N-representability conditions along a potential curve: starting from 6 electrons in 5 orbitals of the molecule N=BN

We compare three geometries.
A. The molecule BH₃N₂ (SMILES N=BN, with its heavy atoms numbered from the left). Bond lengths in Å: N1–B 1.25; B–N3 1.38.
B. The molecule BH₃N₂, with its B–N3 bond stretched from 1.38 to 1.85 Å. Bond lengths in Å: N1–B 1.25.
C. The molecule BH₃N₂, with its B–N3 bond stretched from 1.38 to 3.10 Å. Bond lengths in Å: N1–B 1.25.

We keep 6 electrons in 5 localized RHF/6-31G orbitals, and freeze the other 16. Filled in the mean field: 1 = σ(B–N3), 2 = p(N3), 3 = π(N1–B). Empty: 4 = π*(N1–B), 5 = σ*(B–N3). At C, 2 = sp(N3).

H = Σ h_pq E_pq + ½ Σ (pq|rs)(E_pq E_rs − δ_qr E_ps), where E_pq = a_p†a_q + b_p†b_q, and a and b annihilate up and down electrons. Our bounds are for this finite model, defined by these rounded integrals, with h_pq = h_qp, (pq|rs) = (qp|rs) = (rs|pq) and all others zero. Repulsion integrals under 12 were replaced by their mean field. All energies are in millihartree. H leaves out the nuclear repulsion and the frozen electrons' energy, which change with the geometry, so only the gaps can be compared between geometries. Each integral is given at A/B/C.
h11 = −3271/−2690/−1929, h22 = −2561/−2358/−2255, h33 = −1954/−1851/−1677, h44 = −1843/−1657/−1370, h55 = −2003/−2113/−1922, h12 = −31/−54/−55, h13 = −5/−5/−6, h15 = 240/235/225, h23 = −74/−23/−1, h24 = −118/−79/0, h25 = 0/0/28, h34 = 125/86/22, h35 = 0/0/12, h45 = 50/31/17
(11|11) = 761/611/395, (11|22) = 565/500/402, (11|33) = 270/245/208, (11|44) = 420/348/272, (11|55) = 662/571/411, (22|22) = 608/631/739, (22|33) = 218/184/134, (22|44) = 346/262/164, (22|55) = 513/471/416, (33|33) = 570/557/548, (33|44) = 418/433/442, (33|55) = 291/274/235, (44|44) = 453/456/463, (44|55) = 430/383/305, (55|55) = 624/578/443
(12|12) = 66/45/27, (14|14) = 20/21/25, (15|15) = 147/158/185, (24|24) = 53/22/0, (25|25) = 26/23/28, (34|34) = 96/109/116, (45|45) = 41/36/31
(11|12) = 0/0/13, (11|15) = −100/−78/−41, (11|23) = 13/0/0, (11|24) = 46/27/0, (11|25) = 0/0/−14, (11|34) = −68/−59/−44, (22|12) = 14/20/0, (22|15) = −121/−144/−188, (22|24) = 100/76/0, (22|34) = −48/−37/−20, (33|15) = 41/54/83, (33|24) = −46/−31/0, (33|34) = 107/107/106, (33|35) = 0/0/−12, (44|15) = 35/70/119, (44|24) = −27/−27/0, (55|15) = −65/−43/−32, (55|23) = 14/0/0, (55|24) = 33/21/0, (55|25) = 0/0/−15, (55|34) = −67/−66/−48
(12|25) = −20/−24/−26, (12|45) = −36/−20/0, (13|45) = 0/0/−12, (14|25) = −16/0/0, (14|45) = 20/25/27, (15|24) = −66/−45/0, (15|34) = 0/−18/−26, (23|34) = −16/−12/0, (35|45) = −14/−14/−12

We want one set of conditions that bounds the energy E of the lowest singlet well at all three geometries. Which are needed where? The variational 2-RDM (two-electron reduced density matrix) lower bound, or bootstrap, is a semidefinite program. Its unknowns are the one- and two-body moments (expectation values), and it minimizes ⟨H⟩ under conditions that the true state meets. The moments that it finds, the minimizer, need not be those of any state. They can be taken real, and averaged over spin rotations. We start with the sum rules ⟨N⟩ = 6, ⟨E_pq N⟩ = 6⟨E_pq⟩ and ⟨S²⟩ = 0, and with ⟨O†O⟩ ≥ 0 for every O that removes two electrons (the P condition), adds two (Q) or moves one (G). At each step we try further conditions, going on to larger ones, up to a limit, if none gains much. We shortlist them by their results, and from that list keep the cheapest that lowers the largest gap at least two thirds as much as the best.

For orbital 1, say, α1 = a1†a1, β1 = b1†b1, α1′ = 1 − α1, n1 = E11, m1 = 2 − n1, S1 is its spin, and z1 and s1 project on zero and single occupation. Numbers are computed in floating point unless they are called proved. Proved bounds are rounded outwards. Unproved energies and gains can be off by 1 in their last digit, as we round them so that they add up. Working uses the printed numbers, an expectation value given without working uses the unrounded moments, and a 0 may be a small number rounded.

The upper bounds come from trial states. Their main configurations are given as the number of electrons in each orbital, with their weights rounded down.
At A, the lowest singlet eigenvector is at −9580.629, with 22200 98.1%, 22020 0.83%, 11211 0.38%, 02202 0.35%, 20220 0.14%, 22110 0.06%.
At B, the lowest singlet eigenvector is at −8414.967, with 22200 96.0%, 02202 1.5%, 22020 1.3%, 11211 0.55%, 21210 0.15%, 22110 0.13%.
At C, the lowest singlet eigenvector is at −7250.932, with 22200 62.9%, 02202 23.5%, 11202 5.7%, 21201 4.7%, 22020 1.2%, 02022 0.47%.

Step 1. P, Q and G leave gaps of 0.565, 0.992 and 2.270.

We look at A. We show a few of the moments, rounded, in units of 10⁻⁵. We mostly pick ones that differ a lot from the trial state's, or that a test below depends on.
moment | meaning | trial state | minimizer
z1 | σ(B–N3) empty | 364 | 406
m1m3 | holes in σ(B–N3) times holes in π(N1–B) | 17 | 248
m3n5 | holes in π(N1–B) times electrons in σ*(B–N3) | 23 | 317
n4n5 | electrons in π*(N1–B) times electrons in σ*(B–N3) | 423 | 760
S1·S4 | spin correlation of σ(B–N3) and π*(N1–B) | 80 | 105
E42² | a pair from p(N3) to π*(N1–B) | −7672 | −8373
E51² | a pair from σ(B–N3) to σ*(B–N3) | −11848 | −12283
Against the trial state, the minimizer changes the terms of H that move no electrons by +0.97. Among the others, it saves most on moving a pair from σ(B–N3) to σ*(B–N3) (−0.64), then a pair from p(N3) to π*(N1–B) (−0.37), then a pair from σ(B–N3) to π*(N1–B) (−0.29).
With K = n4 + n5 electrons excited, ⟨K(K − 1)⟩/⟨K⟩ would be 1 for double excitations alone. It is 0.99 in the trial state and 1.19 in the minimizer, whose excitations come in larger bunches.

To find the numbered tests, we scan thousands of simple inequalities at the minimizer, and pick a few that it breaks, favouring short ones with a large estimated gain.

(1) W = S1·S5 − S1·S4 vanishes unless σ(B–N3) has an unpaired electron. If only orbital 5 has one too, W ≥ −¾, and if only 4 has, W ≥ −¼. If both have, W is 0 in the quartet and ±½√3 in the doublets. So, rounding down, W ≥ −⅞ s1.
⟨⅞ s1 + S1·S5 − S1·S4⟩ = ⅞(326) + (−244) − 105 ≈ −64, which is impossible. The trial state gives 6.9.

We look at B. The unit is now 10⁻⁴.
moment | meaning | trial state | minimizer
z1 | σ(B–N3) empty | 160 | 170
m3n5 | holes in π(N1–B) times electrons in σ*(B–N3) | 16 | 65
n4n5 | electrons in π*(N1–B) times electrons in σ*(B–N3) | 75 | 138
E41² | a pair from σ(B–N3) to π*(N1–B) | −213 | −620
E41E52 | electrons from σ(B–N3) to π*(N1–B) and from p(N3) to σ*(B–N3) | −641 | −728
Against the trial state, the minimizer changes the terms of H that move no electrons by +1.88. Among the others, it saves most on moving a pair from σ(B–N3) to π*(N1–B) (−0.86), then two electrons from σ(B–N3) and p(N3) to π*(N1–B) and σ*(B–N3) (−0.67), then a pair from σ(B–N3) to σ*(B–N3) (−0.43).

(2) The spin of σ*(B–N3) can couple to σ(B–N3) only while that holds one electron, and S1·S5 is −¾ in a singlet and ¼ in a triplet. So S1·S5 ≥ −¾ s1.
⟨¾ s1 + S1·S5⟩ = ¾(54) + (−45) = −4.5, which is impossible. The trial state gives 0.6.

We look at C.
moment | meaning | trial state | minimizer
m3n4 | holes in π(N1–B) times electrons in π*(N1–B) | 830 | 984
m3n5 | holes in π(N1–B) times electrons in σ*(B–N3) | 309 | 455
n4n5 | electrons in π*(N1–B) times electrons in σ*(B–N3) | 314 | 465
S4·S5 | spin correlation of π*(N1–B) and σ*(B–N3) | −24 | 4
E51E43 | electrons from σ(B–N3) to σ*(B–N3) and from π(N1–B) to π*(N1–B) | 437 | 850
Against the trial state, the minimizer changes the terms of H that move no electrons by +3.37. Among the others, it saves most on moving two electrons from σ(B–N3) and π(N1–B) to π*(N1–B) and σ*(B–N3) (−2.14), then a pair from π(N1–B) to π*(N1–B) (−2.07), then a pair from σ(B–N3) to π*(N1–B) (−1.19).

Erdahl's T1 condition is ⟨O†O + OO†⟩ ≥ 0 for any sum O of products of three annihilators. The three-body terms cancel.
(3) This tests the amplitude for moving an electron from σ(B–N3) to σ*(B–N3) with the T1 operators u = a3b4a5, v = b1a3a4 and w = a1a4b4, writing (u,v) for ⟨u†v + vu†⟩.
(u,u) = ⟨α3β4α5 + α3′β4′α5′⟩ = ⟨α3′ − α3′β4 − α3′α5 + β4α5⟩ = 258 − 238 − 121 + 115 = 14
(v,v) = ⟨β1α3α4 + β1′α3′α4′⟩ = ⟨α4 + β1′α3′ − β1′α4 − α3′α4⟩ = 263 + 98 − 101 − 254 = 6
(w,w) = ⟨α1α4β4 + α1′α4′β4′⟩ = ⟨α1′ − α1′α4 − α1′β4 + α4β4⟩ = 2715 − 101 − 101 + 241 = 2754
(u,v) = ⟨−a5†b4†b1a4⟩ = 43
(u,w) = ⟨−a3†a5†a4a1⟩ = −267
(v,w) = ⟨a1†b4†b1a3⟩ = −12
For O = 9u − 7v + w, (O,O) = 81(14) + 49(6) + 2754 − 126(43) + 18(−267) − 14(−12) = −5874, which is impossible. The trial state gives 1254.

T2 is like T1, but for products of a creator followed by two annihilators. T2′ extends T2 by letting each of its two squares add its own single annihilators, on any of the same orbitals, to O. Braces limit O to some orbitals. Three sets in braces give the orbitals for each of O's three factors. Doublet or quartet limits O to that spin. We can ask that a few orbitals have a positive reduced density matrix, with only the electron numbers and spins that the other orbitals can complete. Its higher moments are new unknowns, shared with any other condition on those orbitals.
A condition's cost is its number of Lagrange multipliers: one for an equation or inequality, and r(r + 1)/2 for each spin block with r rows, which makes 1000 for P, Q and G. Its gain is the rise in the bound when we add it and solve again.
To search for good orbitals for a type of condition, we estimate the gains of many choices at one geometry, solve with up to three of the most promising, and list the best at that geometry. Other candidates may just take the orbitals of a numbered test. In all we solve with 22 conditions, and list 11.
condition | cost | gain at A | gain at B | gain at C | largest gap
(1) alone | 1 | 0.009 | 0.000 | 0.000 | 2.270
(2) alone | 1 | 0.000 | 0.026 | 0.000 | 2.270
quartet T1 on {1,2,3,4} | 10 | 0.000 | 0.000 | 0.000 | 2.270
density matrix of {1,4} | 15 | 0.002 | 0.000 | 0.000 | 2.270
density matrix of {1,5} | 15 | 0.000 | 0.029 | 0.000 | 2.270
T1 on {4}{1,5}{3,4} | 24 | 0.000 | 0.036 | 0.941 | 1.329
T1 on {3}{3,4}{1,3,5} | 31 | 0.000 | 0.015 | 0.979 | 1.291
doublet T1 on {1,4}{2,5}{2,5} | 36 | 0.024 | 0.082 | 0.000 | 2.270
T2′ on {1,2} | 81 | 0.000 | 0.000 | 0.000 | 2.270
density matrix of {1,4,5} | 91 | 0.177 | 0.413 | 0.890 | 1.380
doublet T1 on {1,5}{3,4}{1,3,4,5} | 136 | 0.002 | 0.060 | 1.509 | 0.932
We keep T1 on {4}{1,5}{3,4}, and the gaps become 0.565, 0.956 and 1.329.

Step 2. The largest gap is at C. The unit is now 10⁻⁵.
moment | meaning | trial state | minimizer
m3n4 | holes in π(N1–B) times electrons in π*(N1–B) | 8299 | 8854
S1·S4 | spin correlation of σ(B–N3) and π*(N1–B) | −16 | 55
S3·S5 | spin correlation of π(N1–B) and σ*(B–N3) | −57 | −154
E54 | an electron from π*(N1–B) to σ*(B–N3) | −2394 | −2934
E51E43 | electrons from σ(B–N3) to σ*(B–N3) and from π(N1–B) to π*(N1–B) | 4371 | 7598

(4) This tests the amplitude for moving an electron from π*(N1–B) to σ*(B–N3) with the T1 operators u = a3b3a4 and v = a3b3a5.
(u,u) = ⟨α3β3α4 + α3′β3′α4′⟩ = ⟨α4 + α3′β3′ − α3′α4 − β3′α4⟩ = 2431 + 1998 − 2273 − 2154 = 2
(v,v) = ⟨α3β3α5 + α3′β3′α5′⟩ = ⟨α5 + α3′β3′ − α3′α5 − β3′α5⟩ = 32928 + 1998 − 783 − 680 = 33463
(u,v) = ⟨a5†a4 − a5†a4α3′ − a5†a4β3′⟩ = −1467 − (−26) − (−8) = −1433
For O = 20u + v, (O,O) = 400(2) + 33463 + 40(−1433) = −23057, which is impossible. The trial state gives 10405. Mixing in 23057/33462 ≈ 69% of the trial state would repair it, so alone it can close at most that much of the gap.

We solve with 18 conditions, and list 8.
condition | cost | gain at A | gain at B | gain at C | largest gap
(4) alone | 1 | 0.000 | 0.000 | 0.053 | 1.276
T1 on {1,3,4} | 37 | 0.000 | 0.001 | 0.066 | 1.263
T2 on {1,2} | 39 | 0.000 | 0.000 | 0.000 | 1.329
(4) for every choice of orbitals | 60 | 0.000 | 0.000 | 0.053 | 1.276
T2′ on {1,2} | 81 | 0.000 | 0.000 | 0.000 | 1.329
density matrix of {1,2,5} | 91 | 0.230 | 0.132 | 0.011 | 1.318
density matrix of {3,4,5} | 91 | 0.087 | 0.135 | 0.316 | 1.013
doublet T1 on {2,5}{1,2,4}{2,4,5} | 136 | 0.040 | 0.144 | 0.053 | 1.276
We keep the density matrix of {3,4,5}, and the gaps become 0.478, 0.821 and 1.013.

Step 3. The largest gap is at C. The unit is now 10⁻⁴.
moment | meaning | trial state | minimizer
m3 | holes in π(N1–B) | 443 | 466
n4 | electrons in π*(N1–B) | 452 | 482
m1m3 | holes in σ(B–N3) times holes in π(N1–B) | 257 | 216
E51 | an electron from σ(B–N3) to σ*(B–N3) | −346 | −352
E51E43 | electrons from σ(B–N3) to σ*(B–N3) and from π(N1–B) to π*(N1–B) | 437 | 737

We solve with 15 conditions, and list 8.
condition | cost | gain at A | gain at B | gain at C | largest gap
doublet T1 on {1,3}{4,5}{4,5} | 36 | 0.001 | 0.001 | 0.050 | 0.963
T2 on {1,2} | 39 | 0.000 | 0.000 | 0.000 | 1.013
quartet T1 | 55 | 0.000 | 0.000 | 0.000 | 1.013
T2′ on {1,2} | 81 | 0.000 | 0.000 | 0.000 | 1.013
doublet T1 on {1,5}{1,2,5}{2,4,5} | 136 | 0.132 | 0.100 | 0.063 | 0.950
T1 on {1,3,4,5} | 220 | 0.028 | 0.026 | 0.494 | 0.795
density matrices of {1,3,4}, {1,3,5} and {1,4,5} | 273 | 0.129 | 0.327 | 0.173 | 0.840
T2 on {3,4}†{3,4}{1,3,5} | 308 | 0.004 | 0.026 | 0.185 | 0.828
We keep T1 on {1,3,4,5}, and the gaps become 0.450, 0.795 and 0.519.

Step 4. The largest gap is at B. The unit is now 10⁻⁵.
moment | meaning | trial state | minimizer
m2 | holes in p(N3) | 893 | 1032
m1n5 | holes in σ(B–N3) times electrons in σ*(B–N3) | 6963 | 7168
S3·S5 | spin correlation of π(N1–B) and σ*(B–N3) | −1 | −36
E41E52 | electrons from σ(B–N3) to π*(N1–B) and from p(N3) to σ*(B–N3) | −6406 | −7157
E52E14 | electrons from p(N3) to σ*(B–N3) and from π*(N1–B) to σ(B–N3) | 209 | 323

(5) This tests the amplitude for moving two electrons from p(N3) and π*(N1–B) to σ(B–N3) and σ*(B–N3) with the T1 operators u = a1a5b5, v = b2a4a5 and w = a3b3a5.
(u,u) = ⟨α1α5β5 + α1′α5′β5′⟩ = ⟨α1′ − α1′α5 − α1′β5 + α5β5⟩ = 1953 − 1951 − 1633 + 1687 = 56
(v,v) = ⟨β2α4α5 + β2′α4′α5′⟩ = ⟨β2′ − β2′α4 − β2′α5 + α4α5⟩ = 516 − 98 − 239 + 234 = 413
(w,w) = ⟨α3β3α5 + α3′β3′α5′⟩ = ⟨α5 + α3′β3′ − α3′α5 − β3′α5⟩ = 2022 + 1443 − 87 − 63 = 3315
(u,v) = ⟨a1†b5†b2a4⟩ = 169
(u,w) = ⟨−a1†b5†b3a3⟩ = −15
(v,w) = ⟨−a4†b2†b3a3⟩ = 346
For O = 19u − 8v + w, (O,O) = 361(56) + 64(413) + 3315 − 304(169) + 38(−15) − 16(346) = −7519, which is impossible. The trial state gives 8484. So alone it can close at most 7519/16003 ≈ 47% of the gap.

We solve with 13 conditions, and list 7.
condition | cost | gain at A | gain at B | gain at C | largest gap
(5) alone | 1 | 0.000 | 0.027 | 0.000 | 0.768
(5) with any coefficients | 6 | 0.000 | 0.028 | 0.000 | 0.767
quartet T1 | 55 | 0.000 | 0.000 | 0.000 | 0.795
T2′ on {1,5} | 81 | 0.000 | 0.018 | 0.000 | 0.777
density matrix of {1,4,5} | 91 | 0.100 | 0.297 | 0.075 | 0.498
T1 on {1,4}{1,4,5}{1,2,3,5} | 328 | 0.097 | 0.119 | 0.064 | 0.676
T1 on {3,4}{3,4,5}{1,2,4,5} | 328 | 0.074 | 0.136 | 0.116 | 0.659
We keep the density matrix of {1,4,5}, and the gaps become 0.350, 0.498 and 0.444.

Step 5. The largest gap is at B. The unit is now 10⁻⁴.
moment | meaning | trial state | minimizer
m2 | holes in p(N3) | 89 | 100
n5 | electrons in σ*(B–N3) | 388 | 400
m2n4 | holes in p(N3) times electrons in π*(N1–B) | 89 | 109
E51² | a pair from σ(B–N3) to σ*(B–N3) | −2471 | −2508
E51E42 | electrons from σ(B–N3) to σ*(B–N3) and from p(N3) to π*(N1–B) | 1454 | 1497

We solve with 23 conditions, and list 10.
condition | cost | gain at A | gain at B | gain at C | largest gap
T2 on {2,4} | 39 | 0.000 | 0.000 | 0.000 | 0.498
doublet T1 on {1,2}{1,5}{4,5} | 78 | 0.032 | 0.010 | 0.001 | 0.488
T2′ on {1,2} | 81 | 0.000 | 0.000 | 0.000 | 0.498
T2′ on {2,4} | 81 | 0.000 | 0.000 | 0.000 | 0.498
density matrix of {2,3,4} | 91 | 0.021 | 0.035 | 0.000 | 0.463
density matrix of {1,3,4} | 91 | 0.000 | 0.003 | 0.026 | 0.495
T1 on {1,2,4,5} | 220 | 0.106 | 0.024 | 0.017 | 0.474
quartet T2 on {1,4,5}†{1,3,4,5}{2,3,4,5} | 465 | 0.182 | 0.097 | 0.031 | 0.413
T2′ on {2,3,4} | 606 | 0.006 | 0.020 | 0.000 | 0.478
all of T1 | 875 | 0.241 | 0.198 | 0.216 | 0.300
We keep all of T1, and the gaps become 0.109, 0.300 and 0.228.

Step 6. The largest gap is at B.
moment | meaning | trial state | minimizer
m2 | holes in p(N3) | 89 | 95
n5 | electrons in σ*(B–N3) | 388 | 396
S2·S4 | spin correlation of p(N3) and π*(N1–B) | −53 | −57
E51² | a pair from σ(B–N3) to σ*(B–N3) | −2471 | −2496
E51E42 | electrons from σ(B–N3) to σ*(B–N3) and from p(N3) to π*(N1–B) | 1454 | 1520

We solve with 11 conditions, and list 6.
condition | cost | gain at A | gain at B | gain at C | largest gap
quartet T1 | 55 | 0.000 | 0.000 | 0.000 | 0.300
density matrix of {1,2,4,5} | 475 | 0.080 | 0.092 | 0.116 | 0.208
T2′ on {2,3,4} | 606 | 0.000 | 0.000 | 0.000 | 0.300
T2′ on {1,3,4,5}†{1,2}{1,2,3,5} | 1921 | 0.007 | 0.079 | 0.001 | 0.227
T2′ on {1,2,3,4,5}†{4,5}{1,2,4,5} | 2810 | 0.052 | 0.165 | 0.121 | 0.135
T2′ on {1,2,4,5} | 2928 | 0.041 | 0.017 | 0.037 | 0.283
We keep T2′ on {1,2,3,4,5}†{4,5}{1,2,4,5}, and the gaps become 0.057, 0.135 and 0.107.

The non-parallelity error, the largest gap less the smallest, has gone from 1.705 to 0.078. For comparison, P, Q and G would leave 0.126, 0.319 and 0.319 with all of T1 at a cost of 875, or 0.004, 0.015 and 0.023 with all of T2′ at a cost of 10455.

For the conditions that we kept, the Lagrange multipliers write H as a constant plus terms with nonnegative expectation values (a sum-of-squares certificate, too long to print). Rounding them and the trial states, checking in exact arithmetic and rounding the result outwards proves −9580.687 ≤ E(A) ≤ −9580.628, −8415.102 ≤ E(B) ≤ −8414.966 and −7251.040 ≤ E(C) ≤ −7250.932.
Evaluating the certificate in the trial state shows where the remaining gap at B is, rounded so as to add up: 0.005 in Q, 0.066 in G, 0.003 in the density matrix of {3,4,5}, 0.019 in all of T1 and 0.042 in T2′ on {1,2,3,4,5}†{4,5}{1,2,4,5}. The other conditions have under 0.001 each.